Weighted clusters for a compass-type model on the hyperkagome lattice, K = (1, 0.4, 0.5)

Spins 1/2 with Pauli matrices σ = (X, Y, Z) sit on the infinite hyperkagome lattice (corner-sharing triangles in three dimensions). Its 3D cell has six sites (A1, A2, B1, B2, C1, C2), and B1(−1,−1,0) is B1 shifted by (−1,−1,0) cells. Each cell's twelve bonds form three symmetry classes:
class 1, K₁ = 1: x-bonds A1–B1, A2–B2; y-bonds A1–B2, A2–B1(−1,−1,0) (making chains)
class 2, K₂ = 0.4: x-bonds A1–C1, A2–C1(−1,0,0); y-bonds A1–C2, A2–C2(0,0,1) (making chains)
class 3, K₃ = 0.5: x-bonds B1–C2, B2–C2(0,0,1); y-bonds B1–C1(0,1,0), B2–C1 (making chains)
H = Σ K σᵞᵢσᵞⱼ counts each bond once. Here γ is the bond's own axis. Bound the ground-state energy per site, e.

Bounds are rounded outwards (lower ones down, upper ones up). Gaps and percentages come from the printed numbers.

Let k₁, k₂, k₃ be the means of ⟨σᵞσᵞ⟩ over each class. Then e = (2/3)k₁ + (4/15)k₂ + (1/3)k₃. A symmetry that permutes the bonds' axes permutes X, Y and Z with them, by a rotation that includes time reversal if the permutation is odd. A site's half of its bonds splits by axis into anticommuting sums, with norms (0.7, 0.7) at A1, (0.75, 0.75) at B1 and (0.4, 0.5) at C1. Their squares add, so e ≥ −(1/3)√(0.7² + 0.7²) − (1/3)√(0.75² + 0.75²) − (1/3)√(0.4² + 0.5²) ≥ −0.8970.

Any state bounds e from above. These repeat a unit along the given cell vectors, perhaps with commuting or disjoint gates on top, so that interval arithmetic can evaluate them on the infinite lattice.
optimized unit | repeated by | e ≤
six unentangled spins | (1,0,0) (0,1,0) (0,0,1) | −0.6351
six spins with 12 commuting gates exp(−iθSᶻSᶻ), one a bond, in local axes | (1,0,0) (0,1,0) (0,0,1) | −0.7219
one 12-site cluster | (1,1,1) (1,0,−1) (0,1,0) | −0.7087
one 12-site cluster joined by three 4-site gates | (1,1,1) (1,0,−1) (0,1,0) | −0.7255

For Anderson's cluster bound, spread one cell's total couplings, 4 for k₁, 1.6 for k₂ and 2 for k₃, over the matching terms in a cluster, to make an operator W. Averaged over its symmetry copies, ⟨W⟩ = 6e in the ground state, so e ≥ λ/6 for its lowest eigenvalue λ. The weights can be tuned, and other terms added with weights that cancel over equivalent places, since neither changes that average. These are six of 47 clusters tried with tuned weights, each the best trade-off of bound and simplicity in its size range, except V, picked as a weaker contrast:
I, a class-1 bond with three of its five neighbours: A1, B1, C2, B2, C1(0,1,0)
II, B1 with its four neighbours and two further sites: B1, A1, A2(1,1,0), C2, C1(0,1,0), B2, B2(1,1,0)
III, B1 with its four neighbours and four further sites: B1, A1, A2(1,1,0), C2, C1(0,1,0), B2, B2(1,1,0), C1, C2(1,1,1)
IV, B1 with its four neighbours and six further sites: B1, A1, A2(1,1,0), C2, C1(0,1,0), B2, B2(1,1,0), C1, C2(1,1,1), C2(0,0,1), C1(1,1,0)
V, C1 with its four neighbours and six further sites: C1, A1, A2(1,0,0), B2, B1(0,−1,0), C2(0,−1,0), C2(0,0,1), A2, A1(0,−1,0), C2, C2(1,0,1)
VI, C1 with its four neighbours and eight further sites: C1, A1, A2(1,0,0), B2, B1(0,−1,0), C2(0,−1,0), C2(0,0,1), A2, A1(0,−1,0), C2, C2(1,0,1), B1, B2(1,0,0)

The table has certified lower bounds on e, with the number of free weights in brackets. The gap is from a row's best bound to the best trial state's energy, relative to that energy's magnitude, 0.7255.
cluster | sites | bonds by class | equal weights | tuned weights | added pair terms | added four-site terms | gap | seconds
I | 5 | 2+1+2 | −0.8756 | −0.8447 (2) | −0.8447 (8) | none free | 16% | 0.1
II | 7 | 4+2+2 | −0.8236 | −0.7931 (1) | −0.7931 (4) | none free | 9.3% | 0.1
III | 9 | 4+4+4 | −0.8210 | −0.7811 (3) | −0.7634 (14) | not run | 5.2% | 0.6
IV | 11 | 4+4+6 | −0.7806 | −0.7728 (4) | −0.7620 (30) | not run | 5.0% | 6
V | 11 | 4+6+4 | −0.8711 | −0.8035 (4) | −0.7681 (18) | not run | 5.9% | 3
VI | 13 | 6+6+6 | −0.8381 | −0.7882 (6) | −0.7580 (28) | not run | 4.5% | 36
On VI, tuned weights close 44% of the gap from −0.8381 and added pair terms 27%. The 9 sites of III beat the 11 of V by 0.0047.

Number the sites of IV from 1 to 11. Each row's terms share its weight evenly.
for | terms | equal weight | mean in a ground state of that W | tuned weight
k₁ | 1–2, 1–3 | 2 | −0.565 | 2.5
k₁ | 2–6, 3–7 | 2 | −0.723 | 1.5
k₂ | 2–4, 3–5 | 0.8 | −0.618 | 0.9
k₂ | 2–8, 3–9 | 0.8 | −0.501 | 0.7
k₃ | 1–4, 1–5 | 2/3 | −0.568 | 1
k₃ | 6–8, 7–9 | 2/3 | −0.738 | 0.5
k₃ | 6–10, 7–11 | 2/3 | −0.514 | 0.5
Equal weights let k₁ be −0.723 on 2–6 but −0.565 on the equivalent 1–2. Tuning gives these two terms the weights 0.75 and 1.3, and both means become −0.621 in a mixture of the tuned W's lowest states. With these rounded weights, interval Cholesky factorization proves W ≥ −4.6382, so e ≥ −0.7731. The table's −0.7728 comes from a separate certificate, with the weights tuned to seven decimals.

That optimum still tells apart operators that the lattice makes equivalent. Added terms equalize the set below, the best of up to four tried, using one of the 26 further free weights.
added terms | mean beforehand | weight
X₂X₄, Y₃Y₅ | 0.682 | 0.5
X₃X₉, Y₂Y₈ | 0.518 | −0.5
The seven earlier weights are now 3.1, 0.9, 1.2, 0.4, 1.9, −0.1, 0.2. With this rounding, W ≥ −4.5894, so e ≥ −0.7649, a gain of 0.0082. The table's −0.7620 comes from a separate certificate, with all 30 free weights tuned to seven decimals.

The best lower bound is the table's entry for VI with added pair terms, whose certificate isn't printed. So −0.7580 ≤ e ≤ −0.7255, which is 0.0904 to 0.1229 below the unentangled state's −0.6351. Diagonalizing 12 sites with periods (1,1,0) (1,0,1) (0,1,1) gives an uncertified −0.7520.
uncertified mean | optimum of cluster VI | best trial state | difference × coefficient in e
k₁ | −0.6205 | −0.6009 | 0.0131
k₂ | −0.5676 | −0.5163 | 0.0137
k₃ | −0.5786 | −0.5618 | 0.0056
The last column adds up to 0.0324, which differs from cluster VI's gap of 0.0325 owing to rounding.

Retuning cluster IV, without added terms, at other values of K₂ gives these bounds, beside its uncertified means:
K₂ | e ≥ | k₁ | k₂ | k₃
−0.2 | −0.6997 | −0.63 | 0.52 | −0.63
0 | −0.6357 | −0.64 | −0.03 | −0.63
0.2 | −0.6997 | −0.63 | −0.52 | −0.63
0.6 | −0.8513 | −0.61 | −0.60 | −0.60
0.8 | −0.9334 | −0.61 | −0.63 | −0.58
1.2 | −1.1045 | −0.60 | −0.65 | −0.55
Used as a trial state at another K₂, the original ground state has energy e + ((2/3)k₂)(K₂ − 0.4), which can't be below that row's bound. Since e ≤ −0.7255, K₂ = 1.2 gives k₂ ≥ (−1.1045 + 0.7255)/(8/15) ≥ −0.711 and K₂ = 0 gives k₂ ≤ (−0.6357 + 0.7255)/(−4/15) ≤ −0.336.